Gap at charge neutrality of a Dirac cone in a rectangular superlattice with plane group p2gg

In the infinite plane, H = σ·p + U + mσz with p = −i∇ and

U = 1.5 C₁ − 0.6 C₂
m = 0.5
C₁ = cos x cos y
C₂ = sin 2x sin y

The coordinates are the phases of the reciprocal basis vectors b₁ and b₂, the second anticlockwise of the first, and energies are in units of ħ|b₁| times the cone's velocity. Reciprocal vectors G = (h, j) have integer entries, and |G|² = h² + 2j². Number the bands in order as …, −1, 1, …, continuing from the bare cones. Bound Δ = min E₁(k) − max E₋₁(k).

Bounds, including those on ‖W‖ and |k| below, are rounded outwards (lower ones down, upper ones up). Percentages and bounds on Δ come from the printed numbers.

Subdivision bounds the two entries of W = U + mσz: −1.01 ≤ 0.5 + 1.5 C₁ − 0.6 C₂ ≤ 2.01 and −2.01 ≤ −0.5 + 1.5 C₁ − 0.6 C₂ ≤ 1.01. So ‖W‖ ≤ 2.01.

H has no lowest level, so a truncated matrix A gives no bound by itself. In the window |E| < 0.71, and for |k| ≤ 0.867, an omitted wave keeps a margin d = |G| − 0.867 − 2.01 − 0.71. If every d is positive, the omitted block of H − E has an inverse between ±1/d, even while W is being switched on. So by the Schur complement, with N states kept, bands −1 and 1 lie between levels N/2 and N/2 + 1 of A − R and the same levels of A + R, where R = Σ W|p⟩⟨p|W/d over the omitted states. A bound counts only if it falls inside the window. Where a coarse search puts the edges:

states | least d | E₋₁ at Γ, in A | certified | E₁ at Γ, in A | certified
22 | (√6 − 0.867) − 2.72 ≈ −1.14 | −0.3349 | no bound | 0.3349 | no bound
46 | (√11 − 0.867) − 2.72 ≈ −0.27 | −0.3119 | no bound | 0.3119 | no bound
94 | (√22 − 0.867) − 2.72 ≈ 1.10 | −0.3008 | [−0.3031, −0.2981] | 0.3008 | [0.2981, 0.3031]
170 | (√38 − 0.867) − 2.72 ≈ 2.58 | −0.30024 | [−0.30027, −0.30020] | 0.30024 | [0.30020, 0.30027]

In A, E₋₁ is too low with 22, 46 or 94 states, and E₁ is too high with 22, 46 or 94 states. The lattice's symmetries, with the spin turned to match and time reversed for each reflection, leave 1/4 of the zone, a quadrilateral with corners Γ = (0, 0), X = (1/2, 0), Y = (0, 1/2) and S = (1/2, 1/2).

k | bare cones | E₋₁ | E₁
Γ | 0, 0 | [−0.301, −0.300] | [0.300, 0.301]
X | −0.50, 0.50 | [−0.457, −0.456] | [0.456, 0.457]
Y | −0.71, 0.71 | [−0.572, −0.571] | [0.571, 0.572]
S | −0.87, 0.87 | [−0.613, −0.612] | [0.612, 0.613]

A is affine in k. On a triangle, the top Ritz value of A + R in the centre's states up to band −1 is convex, and so greatest at a corner. Six triangles give E₋₁ ≤ −0.247:

corners | top Ritz value there
Γ, (0, 1/4), (1/4, 1/4) | −0.247, −0.389, −0.416
Γ, (1/4, 0), (1/4, 1/4) | −0.264, −0.328, −0.399
(0, 1/4), Y, (1/4, 1/4) | −0.395, −0.553, −0.416
(1/4, 0), X, (1/4, 1/4) | −0.333, −0.431, −0.394
(1/4, 1/4), Y, S | −0.425, −0.533, −0.582
(1/4, 1/4), X, S | −0.428, −0.370, −0.572

For E₁, add to A − R a large multiple of the projector on the centre's states up to band −1. By its rank, the least eigenvalue is still at most the level that bounds E₁. That is concave, and so least at a corner. Six triangles give E₁ ≥ 0.247:

corners | least eigenvalue there
Γ, (0, 1/4), (1/4, 1/4) | 0.247, 0.389, 0.416
Γ, (1/4, 0), (1/4, 1/4) | 0.264, 0.328, 0.399
(0, 1/4), Y, (1/4, 1/4) | 0.395, 0.553, 0.415
(1/4, 0), X, (1/4, 1/4) | 0.333, 0.430, 0.394
(1/4, 1/4), Y, S | 0.425, 0.532, 0.582
(1/4, 1/4), X, S | 0.428, 0.370, 0.571

Conversely, E₋₁ ≥ −0.30027 at Γ and E₁ ≤ 0.30027 there too, so Δ ≤ 0.60054. The slack is the distance to that, as a share of its size. Now bisect the worst cell repeatedly, each half keeping its parent's bound if that is better.

triangles | max E₋₁ ≤ | min E₁ ≥ | Δ ≥ | slack | time
6 + 6 | −0.247 | 0.247 | 0.494 | 18% | 0.6 s
24 + 24 | −0.30005 | 0.30005 | 0.60010 | 0.073% | 2.7 s

So 0.60010 ≤ Δ ≤ 0.60054. Discarding the cells whose bounds rule them out puts the maximum within 0.028 of Γ and the minimum within 0.028 of Γ, up to symmetry.